CH₃ torsion in 3-chloro-2-methylpyridine: the A–E splitting

The CH₃ group of 3-chloro-2-methylpyridine (SMILES Cc1ncccc1Cl) turns about its C–C bond. In cm⁻¹, on 2π-periodic functions,

H = −5.31 d²/dφ² + V, V = 390(1 − cos 3φ)/2 + 9(1 − cos 6φ)/2.

V was fitted to MP2/def2-TZVP energies along a relaxed scan, and F = 5.31 comes from the reduced moment of inertia; the rounded numbers define H.

H mixes the waves exp(imφ) only within a class of m modulo 3. Let E_A and E_E be the lowest levels for m ≡ 0 and m ≡ 1, and bound δ = E_E − E_A. All claims are about this model, not about experiment.

Bounds, including derived ones, are rounded outwards (lower ones down, upper ones up). Widths, ratios and the difference of two Ritz values come from the printed numbers.

With c = cos 3φ, V = 204 − 195c − 9c² ≥ 0. The positive function exp(bc) has local energy Hψ/ψ = V + 47.79(bc − b²(1 − c²)). At b = 1.35 that is 116.9027 − 130.4835c + 78.09727c², least at c = 0.835, so by Barta's inequality both levels are at least 62.40.

In plane waves the diagonal is 5.31m² + 199.5, and m is coupled to m ± 3 by −97.5 and to m ± 6 by −2.25. For E_E keep the 5 waves m = −5, −2, 1, 4, 7, whose diagonal entries are 332.25, 220.74, 204.81, 284.46, 459.69. The lowest eigenvector of this block is about (0.224, 0.588, 0.684, 0.358, 0.093), and gives E_E ≤ 68.93.

Since V ≥ 0 and E_E ≤ 69, on the omitted waves H − E_E is at least the diagonal matrix 5.31m² − 69, which is 270.84 at m = −8, 462 at m = 10, 573.51 at m = −11 and 828.39 at m = 13, and larger beyond. Eliminating them (a Schur complement) therefore takes at most Σₘ H_am H_mb/(5.31m² − 69) from the block, as a matrix in a and b. The corners lose 97.5²/270.84 + 2.25²/573.51 = 35.108 at m = −5 and 97.5²/462 + 2.25²/828.39 = 20.582 at m = 7; the off-diagonal entries beside them lose 0.810 and 0.475, and the diagonal loses 0.0187 at m = −2 and 0.0110 at m = 4. With 66.43 subtracted from its diagonal, the lowered block has the positive pivots 230.7, 112.4, 52.11, 28.10, 0.40. So E_E ≥ 66.43.

Keeping more waves of least |m| in each class gives:

waves | E_A | E_E | δ | width/final δ | time
1 | ≤ 199.5 | ≤ 204.9 | no bound | – | 1 ms
3 | [36, 83] | [−33, 86] | [−116, 50] | 16000 | 6 ms
5 | [66.97, 68.43] | [66.43, 68.93] | [−2.0, 2.0] | 390 | 10 ms
7 | [67.486, 67.517] | [67.487, 67.551] | [−0.030, 0.065] | 9.3 | 30 ms
9 | [67.49341, 67.49374] | [67.50349, 67.50431] | [0.0097, 0.0109] | 0.12 | 50 ms
11 | [67.4934626, 67.4934645] | [67.5036285, 67.5036343] | [0.0101640, 0.0101717] | 0.00076 | 80 ms
13 | [67.49346280, 67.49346282] | [67.50362923, 67.50362926] | [0.01016641, 0.01016646] | 4.9×10⁻⁶ | 100 ms

With 1 wave the omitted floor, 47.79 at |m| = 3, is not above the rounded upper bound 199.5, so E_A has no Schur bound. Barta's bound misses E_A by 5.1, or 500 times δ, and the Schur bound overtakes it with 5 waves. The two levels' brackets separate with 9 waves. The difference of two Ritz values is no bound: with 7 waves it is 0.034. For 3-chloro-2-methylpyridine the splitting is 304.78 to 304.79 MHz, 0.00191 of the free rotor's value 5.31 cm⁻¹.

Changing one thing at a time:

change | waves | E_A | δ | lower end/0.01016641
CD₃ (F = 2.69) | 17 | [48.847, 48.848] | [8.074×10⁻⁵, 8.075×10⁻⁵] | 0.00794
CT₃ (F = 1.82) | 19 | [40.465, 40.466] | [2.205×10⁻⁶, 2.206×10⁻⁶] | 0.000217
cos 6φ term dropped | 13 | [65.114, 65.115] | [0.0110650, 0.0110652] | 1.09
coefficient 390 lowered to 330 | 13 | [62.142, 62.143] | [0.02219, 0.02220] | 2.18
coefficient 390 raised to 450 | 13 | [72.452, 72.453] | [0.004887, 0.004888] | 0.481

Without the term in cos 6φ H is Mathieu's operator with q = 390/47.79 ≈ 8.16070. The deep-well formula 286.74·√(2/π)·q^(3/4)·exp(−4√q) gives 0.01204, which is 1.09 times the certified 0.0110650.

Gaps and ratios use the printed bounds unless stated. Intermediate decimals and uncertified values are each rounded from full precision. The final splitting is the row with 13 waves.